Order of two Bloch levels at Y in an orthorhombic lattice with space group Pccm

A particle in the infinite continuum has H = −∇² + V, with

V = −C₁ − C₂ − 1.5 C₃
C₁ = cos x
C₂ = cos x cos y
C₃ = sin x sin y cos z

The coordinates are the phases bᵢ·r of the cell's reciprocal basis, so ∇² = ∂x² + 1.5∂y² + 0.5∂z², with energies in units of ħ²b₁²/2m. Reciprocal vectors G = (h, j, l) have integer entries, and |G|² = h² + 1.5j² + 0.5l².

At Bloch vector k = (0, 1/2, 0), sector A is even under (x, y, z) → (−x, y, z + π), and odd under (x, −y, z + π) and (−x, −y, −z). Sector B is even under (−x, y, z + π), (−x, −y, −z) and (−x, y, −z + π). Bound their lowest levels, E_A and E_B, and Δ = E_B − E_A.

Bounds are rounded outwards (lower ones down, upper ones up). Percentages and bounds on Δ come from the printed numbers.

Term by term V ≥ −(1×1 + 1×1 + 1.5×1) = −3.5, and subdividing the cell proves V ≥ v = −2.02.

Sector A has symmetrized waves of kinetic energy 0.375, 1.375, 1.875, …, of which ten are needed.

function | kinetic energy t | mean square
f₁ = sin(y/2) | 0.375 | 1/2
f₂ = cos x sin(y/2) | 1.375 | 1/4
f₃ = sin x cos(y/2) cos z | 1.875 | 1/8
f₄ = sin(3y/2) | 3.375 | 1/2
f₅ = cos 2x sin(y/2) | 4.375 | 1/4
f₆ = cos x sin(3y/2) | 4.375 | 1/4
f₇ = sin 2x cos(y/2) cos z | 4.875 | 1/8
f₈ = sin x cos(3y/2) cos z | 4.875 | 1/8
f₉ = cos 2x sin(3y/2) | 7.375 | 1/4
f₁₀ = sin 2x cos(3y/2) cos z | 7.875 | 1/8

C₁f₁ = f₂
C₂f₁ = −(1/2) f₂ + (1/2) f₆
C₃f₁ = (1/2) f₃ − (1/2) f₈
Vf₁ = −0.5 f₂ − 0.75 f₃ − 0.5 f₆ + 0.75 f₈
C₁f₂ = (1/2) f₁ + (1/2) f₅
C₂f₂ = −(1/4) f₁ + (1/4) f₄ − (1/4) f₅ + (1/4) f₉
C₃f₂ = (1/4) f₇ − (1/4) f₁₀
Vf₂ = −0.25 f₁ − 0.25 f₄ − 0.25 f₅ − 0.375 f₇ − 0.25 f₉ + 0.375 f₁₀

So f₁ has energy θ = 0.375, and squared couplings (after normalization) w₂ = 0.5²/2 = 0.125, w₃ = 0.75²/4 = 0.140625, w₆ = 0.5²/2 = 0.125 and w₈ = 0.75²/4 = 0.140625. Orthogonal to f₁ and f₂, H ≥ t + v ≥ 1.875 − 2.02 = −0.145. So E = −0.39 is a lower bound if the Schur complement of H − E on f₁ and f₂ is nonnegative. Each other function lowers that by at most the product of its couplings over t + v − E, which leaves 1/2 × [[a, b], [b, c]], with
a = 0.765 − 0.140625/0.245 − 0.125/2.745 − 0.140625/3.245 ≥ 0.102
c = 0.8825 − 0.0625/1.745 − 0.03125/2.745 − (9/256)/3.245 − 0.03125/5.745 − (9/256)/6.245 ≥ 0.813
b = −0.25
As a > 0 and ac ≥ b², E_A ≥ −0.39. From above, f₁ + u f₂ has energy (0.375 − 0.5 u + 0.6875 u²)/(1 + 0.5 u²), and u = 0.45 gives E_A ≤ 0.27.

Sector B starts at t = 0.375, 1.375, 1.875, …, of which ten are needed.

function | t | mean square
g₁ = cos(y/2) | 0.375 | 1/2
g₂ = cos x cos(y/2) | 1.375 | 1/4
g₃ = sin x sin(y/2) cos z | 1.875 | 1/8
g₄ = cos(3y/2) | 3.375 | 1/2
g₅ = cos 2x cos(y/2) | 4.375 | 1/4
g₆ = cos x cos(3y/2) | 4.375 | 1/4
g₇ = sin 2x sin(y/2) cos z | 4.875 | 1/8
g₈ = sin x sin(3y/2) cos z | 4.875 | 1/8
g₉ = cos 2x cos(3y/2) | 7.375 | 1/4
g₁₀ = sin 2x sin(3y/2) cos z | 7.875 | 1/8

C₁g₁ = g₂
C₂g₁ = (1/2) g₂ + (1/2) g₆
C₃g₁ = (1/2) g₃ + (1/2) g₈
Vg₁ = −1.5 g₂ − 0.75 g₃ − 0.5 g₆ − 0.75 g₈
C₁g₂ = (1/2) g₁ + (1/2) g₅
C₂g₂ = (1/4) g₁ + (1/4) g₄ + (1/4) g₅ + (1/4) g₉
C₃g₂ = (1/4) g₇ + (1/4) g₁₀
Vg₂ = −0.75 g₁ − 0.25 g₄ − 0.75 g₅ − 0.375 g₇ − 0.25 g₉ − 0.375 g₁₀

Here θ = 0.375, and w₂ = 1.5²/2 = 1.125, w₃ = 0.75²/4 = 0.140625, w₆ = 0.5²/2 = 0.125 and w₈ = 0.75²/4 = 0.140625. Keeping g₁ and g₂, with E = −0.65 below 1.875 − 2.02:
a = 1.025 − 0.140625/0.505 − 0.125/3.005 − 0.140625/3.505 ≥ 0.664
c = 1.0125 − 0.0625/2.005 − 0.28125/3.005 − (9/256)/3.505 − 0.03125/6.005 − (9/256)/6.505 ≥ 0.867
b = −0.75
As a > 0 and ac ≥ b², E_B ≥ −0.65. From above, g₁ + u g₂ has energy (0.375 − 1.5 u + 0.6875 u²)/(1 + 0.5 u²), and u = 0.9 gives E_B ≤ −0.29.

So far −0.92 ≤ Δ ≤ 0.1, which leaves the order open. Now let P project on a sector's n functions of least kinetic energy, listed above or not. Ritz's upper bound ignores the rest. Schur's lower bound keeps the couplings to them, but lowers V to −2.02 among them. Aronszajn's lowers W = V + 2.02 ≥ 0 to WP(PWP)⁻¹PW, and also bounds the second level, which Temple's inequality needs.

sector | n | Ritz (upper) | Schur | Aronszajn | Temple | (upper − best lower)/splitting | time
A | 1 | 0.38 | −0.79 | −0.71 | no bound | 205% | 5 ms
A | 3 | 0.19 | 0.02 | 0.05 | −1.75 | 26% | 5 ms
A | 8 | 0.142 | 0.064 | 0.074 | −0.034 | 13% | 6 ms
A | 19 | 0.0991 | 0.0978 | 0.0979 | 0.0908 | 0.23% | 6 ms
A | 43 | 0.0980762 | 0.0980705 | 0.0980707 | 0.0980011 | 0.0010% | 10 ms
B | 1 | 0.38 | −1.37 | −0.96 | no bound | 252% | 5 ms
B | 3 | −0.34 | −0.49 | −0.46 | −0.96 | 23% | 5 ms
B | 8 | −0.401 | −0.449 | −0.445 | −0.511 | 8.3% | 5 ms
B | 19 | −0.4336 | −0.4348 | −0.4347 | −0.4399 | 0.21% | 7 ms
B | 43 | −0.434545 | −0.434576 | −0.434575 | −0.434837 | 0.0056% | 9 ms
B | 100 | −0.43457271 | −0.43457283 | −0.43457283 | −0.43457439 | 2.3×10⁻⁵% | 25 ms

Hence −0.53264903 ≤ Δ ≤ −0.53264341, and B is lower. Among all the levels at this k (uncertified), E_A is band 3 and E_B is band 1.

First-order perturbation theory gives Δ = 0, missing the splitting. Second order gives 0.375 − 0.125/1 − 0.140625/1.5 − 0.125/4 − 0.140625/4.5 ≈ 0.09375 for A, which is provably too low, by about 0.81% of |Δ|. For B it gives 0.375 − 1.125/1 − 0.140625/1.5 − 0.125/4 − 0.140625/4.5 ≈ −0.90625, which is provably too low, by about 89% of |Δ|.

Against E_A ≈ 0.0981, at n = 8 the Ritz value, 0.1411, is 0.0430 too high and the Schur bound, 0.0645, is 0.0336 too low. The omitted part of the state has mean kinetic energy 5.0 and mean potential 0.03 (uncertified), where the bound assumes −2.02. Giving every omitted function the least of their kinetic energies, 4.875, makes the Schur bound 0.0619, which multiplies its error by 1.1. Using the floor −3.5 instead makes the Schur bound −0.0198, which multiplies its error by 3.5.